Ground-state bootstrap of coupled anharmonic modes

On the whole of ℝ³, with ħ = 1, H = ½(p_x² + p_y² + p_z²) + V and
  V = −x² + 0.1x⁴ + 0.5y² + 0.1y⁴ + 0.25z⁴ + 0.25xy + 0.25xz + 0.5yz.
Bound the ground energy E₀ on both sides.

Bounds, including derived ones, are rounded outwards (lower ones down, upper ones up). Widths, growth factors and percentages come from the printed numbers.

The ground state is invariant under (x, y, z) → (−x, −y, −z). The partial derivatives of V are
  V_x = 0.4x³ − 2x + 0.25y + 0.25z
  V_y = 0.4y³ + 0.25x + y + 0.5z
  V_z = z³ + 0.25x + 0.5y
Stationarity, ⟨[H, O]⟩ = 0, gives
  O = xp_x: ⟨p_x²⟩ = 0.4⟨x⁴⟩ − 2⟨x²⟩ + 0.25⟨xy⟩ + 0.25⟨xz⟩
  O = yp_y: ⟨p_y²⟩ = 0.4⟨y⁴⟩ + 0.25⟨xy⟩ + ⟨y²⟩ + 0.5⟨yz⟩
  O = zp_z: ⟨p_z²⟩ = ⟨z⁴⟩ + 0.25⟨xz⟩ + 0.5⟨yz⟩
  O = xp_y − yp_x: −0.4⟨x³y⟩ + 0.4⟨xy³⟩ + 0.25⟨x²⟩ + 3⟨xy⟩ + 0.5⟨xz⟩ − 0.25⟨y²⟩ − 0.25⟨yz⟩ = 0
  O = xp_z − zp_x: −0.4⟨x³z⟩ + ⟨xz³⟩ + 0.25⟨x²⟩ + 0.5⟨xy⟩ + 2⟨xz⟩ − 0.25⟨yz⟩ − 0.25⟨z²⟩ = 0
So E₀ = ⟨ε⟩, with ε = 0.3x⁴ + 0.3y⁴ + 0.75z⁴ − 2x² + 0.5xy + 0.5xz + y² + yz.

Every state has ⟨O†O⟩ ≥ 0, and the ground state also has ⟨O†[H, O]⟩ ≥ 0, as O cannot lower its energy. For O = ∂_x + W, with a polynomial W, these are ⟨P⟩ ≥ 0 and ⟨N⟩ ≥ 0, where
  P = xV_x + W² − W_x, N = ½V_xx − 2WV_x + 0.5|∇W|², and likewise in the other variables.

From below:
  O = ∂_x + 0.2x + 0.2y + 0.2z: P₁ = 0.4x⁴ − 1.96x² + 0.33xy + 0.33xz + 0.04y² + 0.08yz + 0.04z² − 0.2
  O = ∂_y + 0.2x + 1.1y + 0.2z: P₂ = 0.4y⁴ + 0.04x² + 0.69xy + 0.08xz + 2.21y² + 0.94yz + 0.04z² − 1.1
  O = ∂_z + 0.2x + 0.2y + 0.9z: P₃ = z⁴ + 0.04x² + 0.08xy + 0.61xz + 0.04y² + 0.86yz + 0.81z² − 0.9
  ε − 0.5P₁ − 0.5P₂ − 0.5P₃ = 0.1x⁴ + 0.1y⁴ + 0.25z⁴ − 1.06x² − 0.05xy − 0.01xz − 0.145y² + 0.06yz − 0.445z² + 1.1
This equals −2.15 + vᵀGv, where the positive pivots of G's Gaussian elimination show that it is a sum of squares:
  v = (z², yz, y², xz, xy, x², 1), G = [0.25, 0, −0.017, 0, 0.011, −0.004, −0.2225; 0, 0.034, 0, −0.011, −0.0021, −0.003, 0.03; −0.017, 0, 0.1, 0.0021, 0, −0.004, −0.0725; 0, −0.011, 0.0021, 0.008, 0.003, 0, −0.005; 0.011, −0.0021, 0, 0.003, 0.008, 0, −0.025; −0.004, −0.003, −0.004, 0, 0, 0.1, −0.53; −0.2225, 0.03, −0.0725, −0.005, −0.025, −0.53, 3.25], pivots ≈ 0.25, 0.034, 0.099, 0.0044, 0.0062, 0.099, 0.044
Hence E₀ ≥ −2.15.

From above:
  O = ∂_x + 0.44x + 0.01y + 0.02z: N₄ = −0.352x⁴ − 0.008x³y − 0.016x³z + 2.36x² − 0.18xy − 0.14xz − 0.005y² − 0.015yz − 0.01z² − 0.90295
  O = ∂_y + 0.01x + 1.4y − 0.01z: N₅ = −0.008xy³ − 1.12y⁴ + 0.008y³z − 0.005x² − 0.72xy − 0.005xz − 2.2y² − 1.38yz + 0.01z² + 1.4801
  O = ∂_z + 0.02x − 0.01y + 1.7z: N₆ = −0.04xz³ + 0.02yz³ − 3.4z⁴ − 0.01x² − 0.015xy − 0.85xz + 0.01y² − 1.7yz + 1.5z² + 1.44525
  −ε − 0.9N₄ − 0.4N₅ − 0.3N₆ = 0.0168x⁴ + 0.0072x³y + 0.0144x³z + 0.0032xy³ + 0.012xz³ + 0.148y⁴ − 0.0032y³z − 0.006yz³ + 0.27z⁴ − 0.119x² − 0.0455xy − 0.117xz − 0.1185y² + 0.0755yz − 0.445z² − 0.21296
This equals −0.8 + vᵀGv:
  v = (z², yz, y², xz, xy, x², 1), G = [0.27, −0.003, −0.02, 0.006, 0.005, −0.007, −0.2225; −0.003, 0.04, −0.0016, −0.005, −0.013, −0.0051, 0.03775; −0.02, −0.0016, 0.148, 0.013, 0.0016, −0.005, −0.05925; 0.006, −0.005, 0.013, 0.014, 0.0051, 0.0072, −0.0585; 0.005, −0.013, 0.0016, 0.0051, 0.01, 0.0036, −0.02275; −0.007, −0.0051, −0.005, 0.0072, 0.0036, 0.0168, −0.0595; −0.2225, 0.03775, −0.05925, −0.0585, −0.02275, −0.0595, 0.58704], pivots ≈ 0.27, 0.040, 0.15, 0.012, 0.0048, 0.011, 0.051
Hence E₀ ≤ 0.8.

Give weight 1 to x, y and z and weight 2 to each momentum. Both conditions, for all O up to a total weight, and stationarity, for products of two such O, form a semidefinite program in the moments. Its least and greatest ⟨H⟩ bound E₀, and its duals are checked exactly. The width between the bounds is relative to the zero-point energy, E₀ − min V ≈ 2.11.

constraints | free moments | lower | upper | width | seconds
⟨V⟩ with position moments only | 21 | −2.8647 | none | — | 0.03
weight 2, without ⟨O†[H, O]⟩ ≥ 0 | 18 | −1.91 | none | — | 0.04
weight 2 (13 operators) | 18 | −1.91 | 0.45 | 1.1 | 0.06
weight 3 (32 operators) | 52 | −0.86 | 0.19 | 0.50 | 0.3
weight 4 (71 operators) | 109 | −0.7595 | −0.44 | 0.15 | 3
weight 5 (140 operators) | 225 | −0.75168 | −0.740 | 0.0055 | 52

Trial states give E₀ ≤ −0.722 (Hartree product) and E₀ ≤ −0.75073 (34 oscillator states a variable). The bootstrap's upper bound passes the first at weight 5.

With constraints left out at weight 4, each bound's distance from the opposite end of the best interval, [−0.75168, −0.75073], grows by the factor in brackets:

restriction | lower | upper
no O above weight 2 mixes three variables | −0.7595 (×1.0) | −0.43 (×1.0)
⟨O†[H, O]⟩ ≥ 0 only to weight 3, stationarity kept | −0.86 (×12) | 0.19 (×3.0)
no O of weight 4 acts on x | −0.86 (×12) | 0.17 (×3.0)
no O of weight 4 acts on y | −0.7599 (×1.0) | −0.40 (×1.1)
no O of weight 4 acts on z | −0.763 (×1.4) | −0.38 (×1.2)

The same constraints bound other means. The further columns are uncertified.

mean of | certified at weight 4 | a loose optimum at weight 2, without ⟨O†[H, O]⟩ ≥ 0 | Hartree product state
x² | [3.4, 4.7] | 5.23 | 4.62
y² | [0.467, 0.483] | 0.56 | 0.46
z² | [0.524, 0.549] | 0.85 | 0.53
xy | [−0.53, −0.37] | −0.55 | −0.50
yz | [−0.025, 0.002] | −0.024 | 0.078
xz | [−0.68, −0.48] | −1.10 | −0.67
x⁴ | [19.2, 26.2] | 27.40 | 26.08
p_x² | [0.48, 0.92] | 0.078 | 0.91

The covariance of x and y is in [−0.53, −0.37], so they are anticorrelated. A Gaussian with variances 0.26, 0.4 and 0.41, centred at (2.1, −0.25, −0.3), gives E₀ ≤ −0.6919, above the best upper bound by 2.8% of the zero-point energy. The harmonic approximation min V + ½Σω, with min V ≈ −2.8647 and ω ≈ 0.892, 1.428, 2.090, gives −0.6597, which is provably too high.